A moment bootstrap for the ionic Hubbard model on the Lieb lattice at n = 5/6

Spin-½ electrons move on an infinite two-dimensional lattice with sites A, B and C in each cell. Each cell's bonds, with the far end's cell offset in brackets, are A–B, A–C, B–A(1,0), C–A(0,1). Coordination numbers are 4 for A, and 2 for B and C.

  H = −Σ_bonds t T_ij + Σ_sites [U d_i + ε n_i],

with T_ij = Σ_σ (c†_iσ c_jσ + h.c.), n_i = n_i↑ + n_i↓ and d_i = n_i↑ n_i↓. Here t = 1 and U = 4; ε = −2 on A; ε = 2 on B and C. There are n = 5/6 electrons per site, or 5/2 per cell, and e is the ground-state energy per site. Which families of operators raise the lower bound on e most?

Bounds on e are rounded outwards (lower ones down, upper ones up). Gaps and percentages come from the rounded bounds.

For any operators O_a, the matrix ⟨O_a† O_b⟩ is positive semidefinite. The expectation values (moments) of a ground state averaged over the symmetries of H obey this. So the least energy of all symmetric moments that do, and that have the given density, is a lower bound, which a sum of squares certifies. Sites are named by position, so B10 is site B of cell (1,0). The equations of motion
  [c↑(A11), H] = −[c↑(B01) + c↑(C10) + c↑(B11) + c↑(C11)] − 2 c↑(A11) + 4 n↓(A11) c↑(A11),
  [c↑(B00), H] = −[c↑(A00) + c↑(A10)] + 2 c↑(B00) + 4 n↓(B00) c↑(B00)
suggest which O to try.

Positive density matrices on single bonds, kept throughout, give e ≥ −1.8013. At that optimum the amplitudes g = ⟨c†_i↑ c_j↑⟩ around site A have Σg² = 4 × 0.422² ≈ 0.712, above Pauli's limit ⟨n↑⟩(1 − ⟨n↑⟩) = 0.750 × 0.250 ≈ 0.188. Operators are taken from windows: those of radius 0 to 3, counted in bonds, around the site B00 hold 1, 3, 9 and 15 sites. Taking as O every c_i and c†_i in the largest window gives −0.9454. That optimum has Σg² = 4 × 0.2402² ≈ 0.231. The site is empty, spin up, spin down or doubly occupied with probabilities 0.001, 0.4255, 0.4255 and 0.148, for which Cauchy–Schwarz allows 0.4255(√0.001 + √0.148)² ≈ 0.074, so no state has these moments. Adding b_iσ = (2n_i,−σ − 1)c_iσ gives −0.7373. With windows of radius 0, 1, 2 and 3 this bound is −1.8013, −1.1895, −0.7496 and −0.7373.

Upper bounds come from trial states. Uncorrelated sites, filled at random so as to minimize just the on-site terms, have energy 1/3. A Hartree–Fock state in a doubled cell (local spins up to 0.28, a net spin of 0.08 per site, densities that differ by up to 0.37 on equivalent sites) gives e ≤ −0.6030. Separate strips holding 15/16 of the bonds, in matrix-product states of bond dimension 120, give e ≤ −0.6050. A gap is the distance from a lower bound to −0.6050, relative to the energy 1/3 + 0.6050 ≈ 0.9383 gained over the uncorrelated sites.

Each round now tries every remaining family and keeps the best. One-site operators fill the window of radius 3, and the others that of radius 2, which has 8 bonds. Here a pair i, j is a bond; l is two bonds from i; ñ_i = n_i − 1; S is the spin. Adjoints and all spin components are included. The 3-site ρ is the density matrix of the sites A00 B00 C00, A00 B00 A10 and B00 A10 B10. A ground state also has ⟨[H, O]⟩ = 0, which is tried for number-conserving O of low degree whose equation needs no new moments. Trials above a size limit were skipped. Each entry is the rise of the rounded lower bound, in percent of the distance 0.1323 from −0.7373 to the upper bound, and 0 stands for anything under 0.05.
family | new moments at first | round 1 | round 2 | round 3 | round 4 | round 5 | round 6
{n_i, n_i², S_i, c†_i c_j} | 154 | 3.9 | 0 | 0 | 0 | 0.2 | 0
{c_i c_i, c_i c_j} | 51 | 0.8 | 0 | 0 | 0 | 0 | 0
ñ_i c_j | 101 | 9.5 | 3.1 | 1.4 | 1.0 | kept | kept
S_i c_j | 122 | 26.0 | kept | kept | kept | kept | kept
c†_i c_j c_j | 101 | 1.7 | 0.5 | 1.0 | 0.2 | 0.3 | not tried
S_i b_j | 122 | 12.5 | 1.8 | 3.1 | kept | kept | kept
ñ_i c_l | 176 | 1.3 | 0.5 | 0.7 | 0.7 | 1.1 | kept
S_i c_l | 222 | 9.2 | 5.5 | kept | kept | kept | kept
S_i S_l | 55 | 0 | 0 | 0 | 0 | 0 | 0
3-site ρ | 141 | 12.6 | 2.3 | 0.5 | 0.6 | 0.5 | 0.2
⟨[H, O]⟩ = 0 | 0 | 1.9 | 0.5 | 0.3 | 0.3 | 0.2 | 0.1
Most of what S_i b_j offered in round 1 is also supplied by S_i c_j. Most of what 3-site ρ offered in round 1 is also supplied by S_i c_j.

In the ladder each row adds to those above it. The last columns are some uncertified means at one optimum. Sums and limits use their unrounded values.
added | moments | largest matrix | seconds for this solve alone | lower bound | gap | d_i on A | n_i on A | n_i on B and C | T_ij | S_i·S_j | Σg² | its Cauchy–Schwarz limit
bonds only | 14 | 4 | <0.1 | −1.8013 | 127% | 0.529 | 1.500 | 0.500 | 1.688 | −0.332 | 0.712 | 0.178
c_i | 30 | 15 | <0.1 | −0.9454 | 36% | 0.148 | 1.147 | 0.676 | 0.961 | −0.506 | 0.231 | 0.074
b_i | 68 | 30 | <0.1 | −0.7373 | 14% | 0.400 | 1.355 | 0.573 | 0.873 | −0.250 | 0.190 | 0.198
S_i c_j | 190 | 46 | 0.1 | −0.7029 | 10% | 0.411 | 1.361 | 0.570 | 0.859 | −0.111 | 0.184 | 0.201
S_i c_l | 509 | 72 | 0.6 | −0.6956 | 9.7% | 0.417 | 1.368 | 0.566 | 0.853 | −0.101 | 0.182 | 0.201
S_i b_j | 801 | 88 | 2 | −0.6915 | 9.2% | 0.422 | 1.371 | 0.564 | 0.854 | −0.100 | 0.182 | 0.202
ñ_i c_j | 1031 | 104 | 2 | −0.6902 | 9.1% | 0.422 | 1.370 | 0.565 | 0.853 | −0.100 | 0.182 | 0.202
ñ_i c_l | 1424 | 130 | 5 | −0.6887 | 8.9% | 0.423 | 1.372 | 0.564 | 0.852 | −0.100 | 0.182 | 0.202
3-site ρ | 1487 | 130 | 5 | −0.6885 | 8.9% | 0.423 | 1.372 | 0.564 | 0.852 | −0.099 | 0.182 | 0.202
all the others at once | 2030 | 146 | 8 | −0.6872 | 8.8% | 0.432 | 1.381 | 0.560 | 0.852 | −0.098 | 0.181 | 0.202
A spin with four neighbours has Σ_j S_i·S_j ≥ −1.5. In the row 'b_i', site A holds a spin with probability 0.555, which allows −0.833, yet the sum is −1.000. The later rows respect this to 0.01 at that site.

From the bound −0.6885 after round 6, leaving out b_i costs 0.0440; c_i costs 0.0431; S_i c_j costs 0.0069; S_i c_l costs 0.0054; S_i b_j costs 0.0039; ñ_i c_j costs 0.0013; ñ_i c_l costs 0.0010; 3-site ρ costs 0.0002.

The gap 0.0822 of the best bound splits among the terms of H by the difference of their uncertified means:
term | coefficient per site | mean in the bound | in the best trial state | part of the gap
d_i on A | 4/3 | 0.4319 | 0.4684 | 0.049
n_i on A | −2/3 | 1.3807 | 1.4285 | −0.032
d_i on B and C | 8/3 | 0.0175 | 0.0165 | −0.003
n_i on B and C | 4/3 | 0.5597 | 0.5358 | −0.032
T_ij | −4/3 | 0.8516 | 0.7766 | 0.100

Result: −0.6872 ≤ e ≤ −0.6050, a gap of 8.8%.